Density-matrix bounds for HNS⁻ as the N–S bond stretches, (5e, 4o)

The model geometry is Cs, with these bond lengths in Å: N–S 1.69; N–H 1.04. Angle: H–N–S 104°. From there N–S is set to r = 1.4, 1.69, 2, 2.5, 2.9, 3.4 and 4.2 Å, the pieces moving rigidly. At each point H is the Coulomb Hamiltonian of 5 electrons in the 4 natural orbitals of a ²A″ CASSCF/cc-pVDZ solution, with 10 inner orbitals (9 a′, 1 a″) kept full. This finite model is defined by its integrals in double precision, and its lower bounds say nothing about the continuum.

Orbitals at 1.69 Å (Cs labels; main atomic weights):
1 (a″): π(N–S); S 3p 69%, N 2p 30%
2 (a′): σ(N–S); N 2p 52%, S 3p 44%
3 (a″): π*(N–S); N 2p 68%, S 3p 30%
4 (a′): σ*(N–S); S 3p 49%, N 2p 33%

E(r) is H's lowest doublet eigenvalue, in millihartree (mEh) from −452.501 hartree. The correlation energy will mean its depth below Φ, the high-spin determinant of these orbitals with most weight in that state. How do the lower bounds hold up along this path, and what do they prove about its shape?

Energy bounds are rounded outwards (lower ones down, upper ones up). The gaps and percentages that follow come from the printed numbers, and are rounded up where marked ≤.

⟨H⟩ is linear in the one- and two-electron density matrices (the moments), so its minimum under conditions that every state obeys is a lower bound, here certified in interval arithmetic. The minimizing moments are called the optimum. With annihilators a, occupations n = a†a and their total N, ⟨B†B⟩ ≥ 0 for any linear combination B of monomials aa (D), a†a† (Q) or a†a (G). For aaa (T1) or a†aa (T2), the three-electron terms cancel in ⟨B†B + BB†⟩ ≥ 0. With S_z = S = 1/2, the sum rules are ⟨X(N↑ − 3)⟩ = ⟨X(N↓ − 2)⟩ = ⟨XS₊⟩ = 0 for X = 1 or a†a.

Full CI gives the trial state Ψ (²A″), which is numerically exact, so the gaps below are the lower bounds' own slack.
r | natural occupations | weight of Φ | correlation energy | E ≤
1.4 Å | 1.99 1.98 1.01 0.02 | 0.99 | 22.1 | 56.731
1.69 Å | 1.98 1.96 1.02 0.04 | 0.97 | 36.0 | −35.915
2 Å | 1.98 1.91 1.02 0.09 | 0.94 | 49.1 | −25.177
2.5 Å | 1.99 1.71 1.01 0.29 | 0.83 | 76.3 | 15.667
2.9 Å | 2.00 1.45 1.00 0.55 | 0.66 | 116 | 31.482
3.4 Å | 2.00 1.21 1.00 0.79 | 0.50 | 168 | 37.327
4.2 Å | 2.00 1.05 1.00 0.95 | 0.40 | 224 | 38.986
At 3.4 Å and 4.2 Å, Φ is a poor reference. It may lie well above the Hartree–Fock determinant, which would make the relative gaps there look smaller.

Lower bounds, with each gap as a share of the correlation energy:
r | DQ | DQG | DQG+T1 | DQG+T1+T2
1.4 Å | 30.5 (119%) | 56.543 (0.85%) | 56.730 (≤ 0.0046%) | 56.730 (≤ 0.0046%)
1.69 Å | −85.3 (137%) | −36.679 (2.1%) | −35.916 (≤ 0.0028%) | −35.916 (≤ 0.0028%)
2 Å | −105.6 (164%) | −26.726 (3.2%) | −25.178 (≤ 0.0021%) | −25.178 (≤ 0.0021%)
2.5 Å | −120.6 (179%) | 13.45 (2.9%) | 15.505 (0.21%) | 15.666 (≤ 0.0014%)
2.9 Å | −142.6 (150%) | 28.93 (2.2%) | 31.114 (0.32%) | 31.481 (≤ 0.00087%)
3.4 Å | −168 (122%) | 33.03 (2.6%) | 35.347 (1.2%) | 37.326 (≤ 0.00060%)
4.2 Å | −198 (106%) | 29.89 (4.1%) | 34.27 (2.1%) | 38.985 (≤ 0.00045%)
mean seconds | 0.05 | 0.1 | 0.2 | 0.4

Next is the DQG optimum, uncertified. An eigenvalue is the least value of a condition's mean square over B with coefficients of norm 1 (– if above −10⁻⁵). At 3.4 Å and 4.2 Å another doublet is so close that the optimum may resemble a mixture of states.
r | DQG gap | largest difference from Ψ's occupations | T1 eigenvalue | T2 eigenvalue | gap closed by T1
1.4 Å | 0.188 | 0.0004 | −0.00020 | −0.00021 | 99.5%
1.69 Å | 0.764 | 0.0027 | −0.0012 | −0.0013 | 99.9%
2 Å | 1.549 | 0.0075 | −0.0042 | −0.0045 | 99.9%
2.5 Å | 2.217 | 0.029 | −0.018 | −0.020 | 93%
2.9 Å | 2.552 | 0.063 | −0.025 | −0.030 | 86%
3.4 Å | 4.297 | 0.45 | −0.031 | −0.031 | 54%
4.2 Å | 9.096 | 0.56 | −0.035 | −0.035 | 48%

At 1.69 Å, Ψ has the leading weights |2210⟩ 0.970, |1121⟩ 0.017, |2012⟩ 0.011 (digits are occupations of that point's natural orbitals, in order). The DQG optimum violates T1, for example on orbitals 1 [π(N–S)], 2 [σ(N–S)] and 4 [σ*(N–S)]. Take B₁ = a₂↓a₂↑a₁↓ and B₂ = a₄↓a₄↑a₁↓ (braces are anticommutators).
rounded mean of | Ψ | DQG
{B₁†, B₁} = n₁↓n₂↑n₂↓ + (1−n₁↓)(1−n₂↑)(1−n₂↓) = 1 − n₁↓ − n₂↑ − n₂↓ + n₁↓n₂↑ + n₁↓n₂↓ + n₂↑n₂↓ | 0.9703 | 0.9690
{B₂†, B₂} = n₁↓n₄↑n₄↓ + (1−n₁↓)(1−n₄↑)(1−n₄↓) | 0.0109 | 0.0115
{B₁†, B₂} = [n₁↓ + (1−n₁↓)]a†₂↑a†₂↓a₄↓a₄↑ = a†₂↑a†₂↓a₄↓a₄↑ | −0.1027 | −0.1068
In the last column the cross term's size exceeds the Cauchy–Schwarz limit √(0.9690×0.0115) = 0.1056. For B = B₁ + 9B₂, ⟨B†B + BB†⟩ = 0.9690 + 81×0.0115 − 18×0.1068 = −0.0219, against 0.0046 in Ψ. Alone, this 2×2 block gives E ≥ −36.651, closing 3.7% of the gap.

At 4.2 Å, where the DQG gap is largest in mEh, Ψ has the leading weights |2210⟩ 0.401, |2012⟩ 0.351, |2111⟩ 0.248. The DQG optimum violates T1, for example on orbitals 2 [σ(N–S)], 3 [N 2pπ] and 4 [σ*(N–S)]. Take B₁ = a₃↓a₃↑a₂↓ and B₂ = a₄↓a₃↓a₃↑.
rounded mean of | Ψ | DQG
{B₁†, B₁} = n₂↓n₃↑n₃↓ + (1−n₂↓)(1−n₃↑)(1−n₃↓) = 1 − n₂↓ − n₃↑ − n₃↓ + n₂↓n₃↑ + n₂↓n₃↓ + n₃↑n₃↓ | 0.000 | 0.027
{B₂†, B₂} = n₃↑n₃↓n₄↓ + (1−n₃↑)(1−n₃↓)(1−n₄↓) | 0.000 | 0.026
{B₁†, B₂} = [n₃↑n₃↓ − (1−n₃↑)(1−n₃↓)]a†₂↓a₄↓ = −(1 − n₃↑ − n₃↓)a†₂↓a₄↓ | 0.000 | 0.061
In the last column the cross term's size exceeds the Cauchy–Schwarz limit √(0.027×0.026) = 0.026. For B = B₁ − B₂, ⟨B†B + BB†⟩ = 0.027 + 0.026 − 2×0.061 = −0.069, against 0.000 in Ψ. Alone, this 2×2 block gives E ≥ 31.24, closing 15% of the gap.

One point's lower bound and another's upper bound enclose E(4.2 Å) − E(1.69 Å), which the trial energies put at 74.901.
conditions | at least | at most | width over that
DQG | 29.89 − (−35.915) = 65.805 | 38.986 − (−36.679) = 75.665 | 13%
DQG+T1 | 34.27 − (−35.915) = 70.185 | 38.986 − (−35.916) = 74.902 | 6.3%
DQG+T1+T2 | 38.985 − (−35.915) = 74.9 | 38.986 − (−35.916) = 74.902 | 0.0027%
DQG proves that 1.69 Å is the lowest of these points in this orbital space, whereas DQ cannot rule out 2 Å, 2.5 Å, 2.9 Å, 3.4 Å or 4.2 Å.